A strict-correlation bound on the ground state of three electrons hopping on 11 sites of a simple cubic lattice

A finite lattice model has three spin-polarized electrons, at most one per site. The sites are A (0,0,0), B (1,1,0), C (0,0,1), D (1,0,1), E (0,1,1), F (1,1,1), G (2,1,1), H (1,1,2), J (2,1,2), K (1,2,2), L (2,2,2). The Coulomb pair energy 120/r is rounded to w = 120, 85, 69, 60, 54, 49, 40, 35 at squared distances r² = 1, 2, 3, 4, 5, 6, 9, 12. A neutralizing background, −(3/11)Σ_j w_ij, gives the rounded site energies v = A −179, B −203, C −211, D −228, E −221, F −271, G −221, H −239, J −217, K −203, L −191. With n_i counting the particles on site i, the Hamiltonian is Ĥ = T + Σ v_i n_i + W, where W is the total repulsion and T hops with amplitude −t = −30 along the bonds AC, BF, CD, CE, DF, EF, FG, FH, GJ, HJ, HK, JL, KL. E₀ is its lowest eigenvalue.

Bounds are rounded outwards (lower ones down, upper ones up). Gaps come from the printed numbers.

The pair energies are
   B   C   D   E   F   G   H   J   K   L
A 85 120  85  85  69  49  49  40  40  35
B     69  85  85 120  85  60  54  54  49
C        120 120  85  54  69  49  49  40
D             85 120  85  85  69  54  49
E                120  60  85  54  69  49
F                    120 120  85  85  69
G                         85 120  69  85
H                            120 120  85
J                                 85 120
K                                    120

Upper bounds. Without hopping, the best configuration (list of occupied sites) is CFJ, with repulsion 85 + 49 + 85 = 219 and site energy −699, so E₀ ≤ −480. A trial vector from diagonalizing 165 states gives E₀ ≤ −623.40, with ⟨n⟩ = A 0.23, B 0.14, C 0.58, D 0.14, E 0.13, F 0.61, G 0.13, H 0.18, J 0.31, K 0.22, L 0.34 (rounding makes them total 3.01). Gaps are relative to the 143.40 that hopping gains.

Lower bounds. For any potential u, Ĥ = (T + Σ (v_i + u_i) n_i) + (W − Σ u_i n_i). The first part describes free fermions, and is at least the sum of its lowest filled levels, which are rounded down here. The second is classical, and is at least its minimum over the 165 configurations.
1. Take u = 0. The filled levels sum to −325.29 − 275.84 − 250.05 = −851.18. The classical minimum is 158, at AGK (tied with BCL). So E₀ ≥ −693.18 (gap 49%).
2. Take u = −v, which leaves bare hopping. The filled levels sum to −82.32 − 58.46 − 34.64 = −175.42. The classical minimum is 219 − 699 = −480, at CFJ. So E₀ ≥ −655.42 (gap 22%).
3. Take the mean field of the trial occupations, Σ_{j≠i} w_ij ⟨n_j⟩, rounded and shifted: u = (14, 42, 0, 81, 77, 39, 63, 78, 29, 30, 2). The filled levels sum to −277.89 − 242.48 − 231.15 = −751.52. The classical minimum is 230 − 221 = 9, at DEG. So E₀ ≥ −742.52 (gap 83%).
4. Maximize over u, which is Kohn–Sham theory with the strictly correlated functional, and round: u = (0, 32, 25, 56, 47, 89, 42, 80, 44, 44, 19). The filled levels sum to −257.64 − 232.72 − 211.47 = −701.83. The classical minimum is 194 − 133 = 61, at AFJ (tied with 13 others). So E₀ ≥ −640.83 (gap 12%).

Before u is rounded, mixtures of the free ground states and of the classical minima share one density, A 0.25, B 0.15, C 0.55, D 0.16, E 0.17, F 0.53, G 0.19, H 0.17, J 0.34, K 0.16, L 0.32 (uncertified; rounding makes them total 2.99). The determinant of the filled levels is itself a trial state, with energy at most −618.9. The gap of 17.43 has two sources: the trial vector lies 3.28 above step 4's sum of levels and 14.15 above its classical minimum. Eight of the vector's likeliest configurations are
configuration | repulsion W | Σu | W − Σu above its minimum | probability
CFL | 85 + 40 + 69 = 194 | 133 | 0 | 0.120
CFJ | 85 + 49 + 85 = 219 | 158 | 0 | 0.114
CFK | 85 + 49 + 85 = 219 | 158 | 0 | 0.071
AFJ | 69 + 40 + 85 = 194 | 133 | 0 | 0.046
AFL | 69 + 35 + 69 = 173 | 108 | 4 | 0.044
CFH | 85 + 69 + 120 = 274 | 194 | 19 | 0.043
AFK | 69 + 40 + 85 = 194 | 133 | 0 | 0.028
BCJ | 69 + 54 + 49 = 172 | 101 | 10 | 0.027

Changing the hopping, with u optimized anew and each gap relative to that hopping's gain:
t | E₀ ≥, with u = 0 | E₀ ≥, best u | E₀ ≤ | gap
2 | −580.8 | −484.95 | −482.98 | 66%
8 | −592.1 | −515.12 | −504.89 | 41%
20 | −641.6 | −583.11 | −567.21 | 18%
30 | −693.2 | −640.83 | −623.40 | 12%
80 | −975.8 | −931.93 | −912.51 | 4.5%
200 | −1673.7 | −1633.07 | −1612.82 | 1.8%